Bounds on the magnetization curve of the spin-1 Heisenberg antiferromagnet on the breathing pyrochlore lattice, J = (1, 3/4)

Spins 1 sit on the infinite breathing pyrochlore lattice. Its 3D cell has four sites (A1 to A4), and A2(0,0,1) is A2 shifted by (0,0,1) cells. Each cell's twelve bonds form two symmetry classes:
class 1, J₁ = 1: A1–A2, A1–A3, A1–A4, A2–A3, A2–A4, A3–A4 (making tetrahedra)
class 2, J₂ = 3/4: A1–A2(0,0,1), A1–A3(0,−1,0), A1–A4(−1,0,0), A2–A3(0,−1,−1), A2–A4(−1,0,−1), A3–A4(−1,1,0) (making tetrahedra)
H = Σ J Sᵢ·Sⱼ − h Σ Sᶻᵢ counts each bond once, with ħ = 1. Bound the ground-state energy per site e at every h ≥ 0, and the field h* at which all spins become polarized.

Decimal bounds and ranges are rounded outwards (lower ends down, upper ends up). Gaps come from the rounded bounds.

Let c₁, c₂ be the mean of ⟨S·S⟩ over each class, and m that of ⟨Sᶻ⟩. Then e = (3/2)c₁ + (9/8)c₂ − hm. A piece with total spin T has Tᶻ ≤ T, so any rising line under its levels, plotted against T, is an operator inequality in Tᶻ. Averaged over the piece's symmetry copies, it holds for these means in any state. S₁, S₂, … are a piece's spins as listed, and a sum of spins shares its letter with its quantum number.

The bond A1–A2 has levels −2, −1, 1 at T = 0, 1, 2, so c₁ ≥ max[−2, 2m − 2, 4m − 3].
The bond A1–A2(0,0,1) likewise gives c₂ ≥ max[−2, 2m − 2, 4m − 3].
(a) On the tetrahedron {A1, A2, A3, A4}, T = S₁+S₂+S₃+S₄ gives S₁·S₂ + S₁·S₃ + S₁·S₄ + S₂·S₃ + S₂·S₄ + S₃·S₄ = (1/2)T(T+1) − 4. Its lowest level for each T is −4, −3, −1, 2, 6 at T = 0, 1, 2, 3, 4, and Tᶻ averages to 4m. So
  6c₁ ≥ max[−4, 4m − 4, 8m − 5, 12m − 7, 16m − 10].
(b) The tetrahedron {A1, A2(0,0,1), A3(0,−1,0), A4(−1,0,0)} has the levels of (a), and Tᶻ averages to 4m. So
  6c₂ ≥ max[−4, 4m − 4, 8m − 5, 12m − 7, 16m − 10].

Minimizing e under these, with c₁ ≤ 1, c₂ ≤ 1 and |m| ≤ 1, gives a broken line:
h | optimal c₁, c₂ | optimal m | e ≥
0 to 7/4 | −2/3, −2/3 | 0 | −7/4
7/4 to 7/2 | −1/2, −1/2 | 1/4 | −21/16 − (1/4)h
7/2 to 21/4 | −1/6, −1/6 | 1/2 | −7/16 − (1/2)h
21/4 to 7 | 1/3, 1/3 | 3/4 | 7/8 − (3/4)h
above 7 | 1, 1 | 1 | 21/8 − h
As e is concave in h, and its slope is at least −1, only the corners need proof, each by a positive combination of the inequalities:
  h = 0: e = (3/2)c₁ + (9/8)c₂ ≥ −1 − 3/4 = −7/4
  h = 7/4: e = (1/2)(3c₁ − 2m) + (3/8)(3c₂ − 2m) ≥ −1 − 3/4 = −7/4
  h = 7/2: e = (1/2)(3c₁ − 4m) + (3/8)(3c₂ − 4m) ≥ −5/4 − 15/16 = −35/16
  h = 21/4: e = (3/2)(c₁ − 2m) + (9/8)(c₂ − 2m) ≥ −7/4 − 21/16 = −49/16
  h = 7: e = (1/2)(3c₁ − 8m) + (3/8)(3c₂ − 8m) ≥ −5/2 − 15/8 = −35/8

Trial states give upper bounds. In the cone state the spins have azimuth 0° at A1, 0° at A2, 180° at A3, 180° at A4 in every cell, and one polar angle θ. So e ≤ −(7/8) sin²θ + (21/8) cos²θ − h cos θ, which is least at cos θ = (1/7)h, up to 1.
State 1 has each class-1 tetrahedron at its lowest level with T = Tᶻ = 0: c₁ = −2/3, c₂ = 0 and m = 0, so e ≤ −1.
State 2 has each class-1 tetrahedron at its lowest level with T = Tᶻ = 1, shared equally by its sites: c₁ = −1/2, c₂ = 1/16 and m = 1/4, so e ≤ −87/128 − (1/4)h.
State 3 has all spins up: c₁ = 1, c₂ = 1 and m = 1, so e ≤ 21/8 − h.

The pieces are added one at a time below. Gaps are relative to 1.000, the size of the trial energy at h = 0. The last column is what the inequalities allow once e is at most the trial energy, before that is rounded.
h | e ≥ from bonds | with (a) | with (b) | e ≤ | gap | m over its saturated value
0 | −5.250 | −3.250 | −1.750 | −1.000 (state 1) | 75% | ≤ 0.34
1 | −5.250 | −3.250 | −1.750 | −1.000 (state 1) | 75% | ≤ 0.48
2 | −5.250 | −3.250 | −1.813 | −1.179 (state 2) | 63% | ≤ 0.58
3 | −5.250 | −3.250 | −2.063 | −1.517 (cone) | 55% | ≤ 0.69
4 | −5.250 | −3.438 | −2.438 | −2.017 (cone) | 42% | 0.11 to 0.79
5 | −5.250 | −3.875 | −2.938 | −2.660 (cone) | 28% | 0.31 to 0.86
6 | −5.625 | −4.375 | −3.625 | −3.446 (cone) | 18% | 0.51 to 0.93

Above h = 7 the lower bound equals the polarized state's energy, so h* ≤ 7. The cone is lower than that state up to h = 7. So h* = 7 exactly.